Ground-state bootstrap of a tetrahedron of double wells

On the whole of ℝ⁴, with ħ = 1, H = ½(p_x² + p_y² + p_z² + p_w²) + V and
  V = −(x² + y² + z² + w²) + (x⁴ + y⁴ + z⁴ + w⁴) + xy + (xw + xz + yw + yz + zw).
Bound the ground energy E₀ on both sides.

Bounds, including derived ones, are rounded outwards (lower ones down, upper ones up). Widths and growth factors come from the printed numbers.

Expanded, V = x⁴ + y⁴ + z⁴ + w⁴ − x² + xy + xz + xw − y² + yz + yw − z² + zw − w². The ground state is invariant under (x, y, z, w) → (−x, −y, −z, −w), (z, w) → (w, z), (y, z) → (z, y) and (x, y) → (y, x). The partial derivatives of V are
  V_x = 4x³ − 2x + y + z + w
  V_y = 4y³ + x − 2y + z + w
  V_z = 4z³ + x + y − 2z + w
  V_w = 4w³ + x + y + z − 2w
Stationarity, ⟨[H, O]⟩ = 0, gives
  O = xp_x: ⟨p_x²⟩ = 4⟨x⁴⟩ − 2⟨x²⟩ + ⟨xy⟩ + ⟨xz⟩ + ⟨xw⟩
So E₀ = ⟨ε⟩, with ε = 3x⁴ + 3y⁴ + 3z⁴ + 3w⁴ − 2x² + 2xy + 2xz + 2xw − 2y² + 2yz + 2yw − 2z² + 2zw − 2w².

Every state has ⟨O†O⟩ ≥ 0, and the ground state also has ⟨O†[H, O]⟩ ≥ 0, as O cannot lower its energy. For O = ∂_x + W, with a polynomial W, these are ⟨P⟩ ≥ 0 and ⟨N⟩ ≥ 0, where
  P = xV_x + W² − W_x, N = ½V_xx − 2WV_x + 0.5|∇W|², and likewise in the other variables.

From below:
  O = ∂_x + 0.9x + 0.4y + 0.4z + 0.4w: P₁ = 4x⁴ − 1.19x² + 1.72xy + 1.72xz + 1.72xw + 0.16y² + 0.32yz + 0.32yw + 0.16z² + 0.32zw + 0.16w² − 0.9
  O = ∂_y + 0.4x + 0.9y + 0.4z + 0.4w: P₂ = 4y⁴ + 0.16x² + 1.72xy + 0.32xz + 0.32xw − 1.19y² + 1.72yz + 1.72yw + 0.16z² + 0.32zw + 0.16w² − 0.9
  O = ∂_z + 0.4x + 0.4y + 0.9z + 0.4w: P₃ = 4z⁴ + 0.16x² + 0.32xy + 1.72xz + 0.32xw + 0.16y² + 1.72yz + 0.32yw − 1.19z² + 1.72zw + 0.16w² − 0.9
  O = ∂_w + 0.4x + 0.4y + 0.4z + 0.9w: P₄ = 4w⁴ + 0.16x² + 0.32xy + 0.32xz + 1.72xw + 0.16y² + 0.32yz + 1.72yw + 0.16z² + 1.72zw − 1.19w² − 0.9
  ε − 0.5P₁ − 0.5P₂ − 0.5P₃ − 0.5P₄ = x⁴ + y⁴ + z⁴ + w⁴ − 1.645x² − 0.04xy − 0.04xz − 0.04xw − 1.645y² − 0.04yz − 0.04yw − 1.645z² − 0.04zw − 1.645w² + 1.8
This is −1.2 plus a sum of squares, whose exact Gram matrix has size 11.
Hence E₀ ≥ −1.2.

From above:
  O = ∂_x + 2.6x + 0.2y + 0.2z + 0.2w: N₅ = −20.8x⁴ − 1.6x³y − 1.6x³z − 1.6x³w + 16.4x² − 4.4xy − 4.4xz − 4.4xw − 0.4y² − 0.8yz − 0.8yw − 0.4z² − 0.8zw − 0.4w² + 2.44
  O = ∂_y + 0.2x + 2.6y + 0.2z + 0.2w: N₆ = −1.6xy³ − 20.8y⁴ − 1.6y³z − 1.6y³w − 0.4x² − 4.4xy − 0.8xz − 0.8xw + 16.4y² − 4.4yz − 4.4yw − 0.4z² − 0.8zw − 0.4w² + 2.44
  O = ∂_z + 0.2x + 0.2y + 2.6z + 0.2w: N₇ = −1.6xz³ − 1.6yz³ − 20.8z⁴ − 1.6z³w − 0.4x² − 0.8xy − 4.4xz − 0.8xw − 0.4y² − 4.4yz − 0.8yw + 16.4z² − 4.4zw − 0.4w² + 2.44
  O = ∂_w + 0.2x + 0.2y + 0.2z + 2.6w: N₈ = −1.6xw³ − 1.6yw³ − 1.6zw³ − 20.8w⁴ − 0.4x² − 0.8xy − 0.8xz − 4.4xw − 0.4y² − 0.8yz − 4.4yw − 0.4z² − 4.4zw + 16.4w² + 2.44
  −ε − 0.17N₅ − 0.17N₆ − 0.17N₇ − 0.17N₈ = 0.536x⁴ + 0.272x³y + 0.272x³z + 0.272x³w + 0.272xy³ + 0.272xz³ + 0.272xw³ + 0.536y⁴ + 0.272y³z + 0.272y³w + 0.272yz³ + 0.272yw³ + 0.536z⁴ + 0.272z³w + 0.272zw³ + 0.536w⁴ − 0.584x² − 0.232xy − 0.232xz − 0.232xw − 0.584y² − 0.232yz − 0.232yw − 0.584z² − 0.232zw − 0.584w² − 1.6592
This is −2.66 plus a sum of squares, whose exact Gram matrix has size 11.
Hence E₀ ≤ 2.66.

Give weight 1 to x, y, z and w and weight 2 to each momentum. Both conditions, for all O up to a total weight, and stationarity, for products of two such O, form a semidefinite program in the moments. Its least and greatest ⟨H⟩ bound E₀, and its duals are checked exactly. The width between the bounds is relative to the zero-point energy, E₀ − min V ≈ 3.36.

constraints | free moments | lower | upper | width | seconds
⟨V⟩ with position moments only | 7 | −2.2501 | none | — | 0.06
weight 2, without ⟨O†[H, O]⟩ ≥ 0 | 7 | −0.86 | none | — | 0.1
weight 2 (19 operators) | 7 | −0.86 | 2.49 | 1.0 | 0.2
weight 3 (55 operators) | 18 | 1.061 | 1.62 | 0.17 | 0.6
weight 4 (140 operators) | 40 | 1.11421 | 1.159 | 0.013 | 2
weight 5 (316 operators) | 83 | 1.114905 | 1.11518 | 8.2×10⁻⁵ | 14
weight 6 (660 operators) | 161 | 1.1149144 | 1.11491687 | 7.4×10⁻⁷ | 230

Trial states give E₀ ≤ 1.36 (Hartree product) and E₀ ≤ 1.1149163 (20 oscillator states a variable). The bootstrap's upper bound passes the first at weight 4.

With constraints left out at weight 4, each bound's distance from the opposite end of the best interval, [1.1149144, 1.1149163], grows by the factor in brackets:

restriction | lower | upper
no product of two momenta | 1.1101 (×6.8) | 1.178 (×1.4)
no O above weight 2 mixes variables | 1.1085 (×9.1) | 1.206 (×2.1)
no O above weight 2 mixes three variables | 1.11399 (×1.3) | 1.161 (×1.0)
⟨O†[H, O]⟩ ≥ 0 only to weight 3, stationarity kept | 1.061 (×76) | 1.62 (×11)
⟨O†O⟩ only to weight 3 | 1.072 (×61) | 1.46 (×7.8)

The same constraints bound other means. The further columns are uncertified.

mean of | certified at weight 4 | a loose optimum at weight 2, without ⟨O†[H, O]⟩ ≥ 0 | Hartree product state
x² | [0.424, 0.437] | 0.81 | 0.38
xy | [−0.0723, −0.0671] | −0.19 | 0 within 10⁻⁴
x⁴ | [0.444, 0.460] | 0.66 | 0.37
p_x² | [0.725, 0.748] | 0.44 | 0.71

The covariance of x and y is in [−0.0723, −0.0671], so they are anticorrelated. O = x + y − z − w − 0.1x³ + 0.03x²y + 0.04x²z + 0.04x²w + 0.03xy² − 0.03xyz − 0.03xyw − 0.04xz² + 0.03xzw − 0.04xw² − 0.1y³ + 0.04y²z + 0.04y²w − 0.04yz² + 0.03yzw − 0.04yw² + 0.1z³ − 0.03z²w − 0.03zw² + 0.1w³ has zero mean, ⟨O[H, O]⟩ ≤ 1.4741 and ⟨O²⟩ ≥ 1.4891, so E₁ − E₀ ≤ 0.990 (diagonalization gives 0.953). The harmonic approximation min V + ½Σω, with min V ≈ −2.25 and ω ≈ 2.45, 2.45, 2.45, 3.16, gives 3.005, which is provably too high.